Stark shift of 2-hydroxypyrazine at 10 kV/cm

Treat 2-hydroxypyrazine (SMILES Oc1cnccn1), with the dihedral N–C–O–H near 0°, as a rigid rotor with principal axes a, b and c, ignoring nuclear spin and any torsion or inversion (whose tunnelling can average away a component of a real dipole). Its calculated dipole (B3LYP/def2-SVPD) is 0.19 D along the a axis and 1.39 D along the b axis. With no angular momentum about the field, a state is a function of the field's direction n = (x, y, z) in the frame (a, b, c). In GHz, with its rounded rotational constants, a coupling of 0.5034 per D·kV/cm and L = −i n×∇ on the unit sphere,

H = 6.01 L_x² + 2.83 L_y² + 1.92 L_z² − 0.96x − 7y.

Bound its lowest eigenvalue E, and how well 10 kV/cm orients the dipole. All claims are about this model, not about experiment.

Bounds, including derived ones and any figure marked "at least", are rounded outwards (lower ones down, upper ones up), and the field term's minimum is rounded down. Gaps and percentages come from the printed bounds.

The field term alone gives E ≥ −7.06553. To use the kinetic energy, take Barta's bound E ≥ min Hψ/ψ with ψ = exp(k·n). The linear part of this local energy is (4.75k_x − 0.96)x + (7.93k_y − 7)y, when k_z = 0, and the rest is −6.01(n×k)_x² − 2.83(n×k)_y² − 1.92(n×k)_z². Cancelling the linear part, with k ≈ (0.202, 0.883, 0), proves E ≥ −4.80. The better choice k = (0.1, 0.6, 0) has

Hψ/ψ ≈ −0.485x − 2.242y − 0.6912x² + 0.2304xy − 0.0192y² − 2.1919z².

Add 2.192(x² + y² + z² − 1), which is zero, and complete the squares:

1.501(x + 0.07676y − 0.1616)² + 2.164(y − 0.5094)² + 0.0001z² − 2.7928.

Done in exact fractions, this gives E ≥ −2.793.

From above, k = (0.16, 0.76, 0) has |⟨n⟩| = coth 2|k| − 1/(2|k|) = 0.449913, with |k| = 0.776660, and energy (0.449913/0.776660)(2.375·0.16² + 3.965·0.76² − 0.96·0.16 − 7·0.76). Hence E ≤ −1.808.

For a convergent ladder, keep the spherical harmonics up to J, and within the rest replace the field term by its minimum, about −7.06553. That lowers H and leaves only shell J + 1 coupled; higher shells lie above 1.92(J + 2)(J + 3) − 7.06553. At J = 0 the coupled levels solve E = −0.96²/[3(−2.316 − E)] − 7²/[3(0.864 − E)], the rest of shell 1 lies at 1.774, and the bound is the least of all these.

J | lower | Ritz (upper) | gap/|E| | time
0 | −3.8 | 0 | 208% | 5 ms
1 | −1.89 | −1.73 | 8.7% | 5 ms
2 | −1.8317 | −1.8297 | 0.11% | 6 ms
3 | −1.831291 | −1.831279 | 0.00066% | 6 ms
4 | −1.8312892 | −1.8312891 | 5.5×10⁻⁶% | 7 ms

So the exponentials miss E by 53% from below and 1.3% from above, and the ladder passes them at J = 1 and J = 2. Second-order perturbation theory, −(0.96²/4.75 + 7²/7.93)/3 = −2.124, is too low by at least 0.29. Harmonic libration about the field, with quanta 5.209 and 9.170, gives half their sum less 7.06553, or 0.124, too high by at least 1.9. Taken alone, the dipole along a gives [−0.064044, −0.064043] and the dipole along b gives [−1.7863, −1.7862]; their sum is too low by at least 0.018.

E is concave in the field, and its slope against the relative field is −√(0.96² + 7²)⟨cos⟩, for the angle between dipole and field. At 9.9 and 10.1 kV/cm it is at least −1.79909 and −1.86369, against at most −1.83128 midway. So (−1.79909 + 1.83128)/0.01 ≤ √(0.96² + 7²)⟨cos⟩ ≤ (−1.83128 + 1.86369)/0.01, and for 2-hydroxypyrazine ⟨cos⟩ lies in [0.4555, 0.4588]. The last Ritz state has ⟨n⟩ = (0.093, 0.449, 0), uncertified, for a dipole along (0.136, 0.991, 0). The next eigenvalue of this H, 4.75 above E without a field, lies in [3.953820, 3.953822] by the last row's matrices, which is 5.78510 to 5.78512 above it.

Gaps and ratios use the printed bounds unless stated. Intermediate decimals and uncertified values are each rounded from full precision. The comparisons with E use the table's best bounds, which are tighter than the worked exponentials'.